Torsional levels of indole-3-carbaldehyde

Let φ be the C(also bonded to H and N)–C–C–O dihedral angle of indole-3-carbaldehyde (SMILES O=Cc1c[nH]c2ccccc12). In cm⁻¹, on 2π-periodic functions,

H = −(d/dφ)F(d/dφ) + V, F = 1.55 − 0.03 cos φ + 0.14 cos 2φ,
V = 1959 + 116 cos φ − 1732 cos 2φ + 132 cos 3φ + 21 cos 4φ.

V was fitted to MP2/def2-TZVP energies along a relaxed scan (rms error 7 cm⁻¹), and F to the inverse reduced moment of inertia; the rounded numbers define H. Let E₀ < E₁ < … be the levels whose states are even in φ. Bound the ground level E₀ and the spacings above it, and find what they prove about the shape of indole-3-carbaldehyde. All claims are about this model, not about experiment.

Bounds, including derived ones, the tabulated min U and any figure marked "at least", are rounded outwards (lower ones down, upper ones up). Percentages come from the printed numbers.

Between 0° and 180°, V peaks at 92° (3717.4). The well at 0° has V = 496.000 and V″ = 5288.00, so its harmonic quantum is √(2·1.66000·5288.00) = 132.500 and its harmonic ground level 562.250. The well at 180° has V = 0.000 and V″ = 7896.00, so its harmonic quantum is √(2·1.72000·7896.00) = 164.810 and its harmonic ground level 82.405.

For any S(φ), Barta's inequality with exp S gives E₀ ≥ min U, where U = V − (FS′)′ − FS′². A cosine series S makes U a polynomial in cos φ, whose minimum is checked by Sturm's theorem.

S = −47.48 cos φ gives U ≈ 290.781 + 62.637 cos φ − 141.259 cos 2φ + 105.122 cos 3φ + 99.902 cos 4φ, with the minima 161 at 45° and 81.603 at 174°.

S = −48.09 cos φ − 0.15 cos 2φ gives a U with the minima 82.828 at 47° and 81.614 at 174°.

S = −49.312002 cos φ + 0.382006 cos 2φ + 0.368962 cos 3φ gives a U with the minima 108 at 70°, 81.733312 at 170° and 81.733313 at 180°.

cosines in S | best min U found | distance to the upper bound 81.733758, relative to the zero-point energy 81.7 | time
1 | 81.60 | 0.16% | 100 ms
2 | 81.61 | 0.15% | 100 ms
3 | 81.73331 | 0.00055% | 200 ms

Excited levels need another argument. Keep cos mφ for m ≤ M. Within the omitted waves H ≥ 1.4m², and only the first 4 of them couple back, so a finite matrix bounds every level from below. That floor passes E₂ only from m ≈ √(561.8/1.4) = 20.0. The upper ends are Ritz values, and the results after this table use M = 48. Rows that would repeat the one above are left out.

M | E₀ | E₂ | time
8 | [−352, 128] | [169, 922] | 9 ms
16 | [−47, 83] | [125, 563] | 10 ms
24 | [81.7300, 81.7348] | [458, 562] | 20 ms
32 | [81.733756, 81.733758] | [561.824756, 561.824757] | 30 ms
40 | [81.733757, 81.733758] | [561.824756, 561.824757] | 40 ms

In this table Barta's bound with 3 cosines is passed at M = 32. The lowest harmonic level, 82.405, is too high by at least 0.67.

With E₁ in [404.9943, 404.9944], the spacing E₁ − E₀ is 323.26 to 323.27. The same truncation works in the other sector, where the bounds are subtracted before rounding. Among sin mφ, the lowest level is 162.69 to 162.70 above E₀. E₀ is about 3635.7 below the lowest peak, at 92°.

Which levels belong to the well at 0°? A Ritz vector's residual, over the certified distance to the neighbouring levels, bounds the error in any probability (Davis–Kahan), here by 2×10⁻⁸. The weights from 0° to 92°, with its symmetric images, are:

level | energy | weight
E₀ | [81.733757, 81.733758] | ≤ 0.001
E₁ | [404.9943, 404.9944] | ≤ 0.001
E₂ | [561.824756, 561.824757] | ≥ 0.999

So E₂ is the first of these levels to lie mostly in that range, and it is below the well's rim, 3717.4. That conformer of indole-3-carbaldehyde is 480.09 to 480.10 cm⁻¹ above the ground level. Against the well at 180°, the minima alone would say 496.00, and the harmonic levels 479.85.

Gaps and ratios use the printed bounds unless stated. Intermediate decimals and uncertified values are each rounded from full precision, but the harmonic levels and the differences between wells use the printed ones.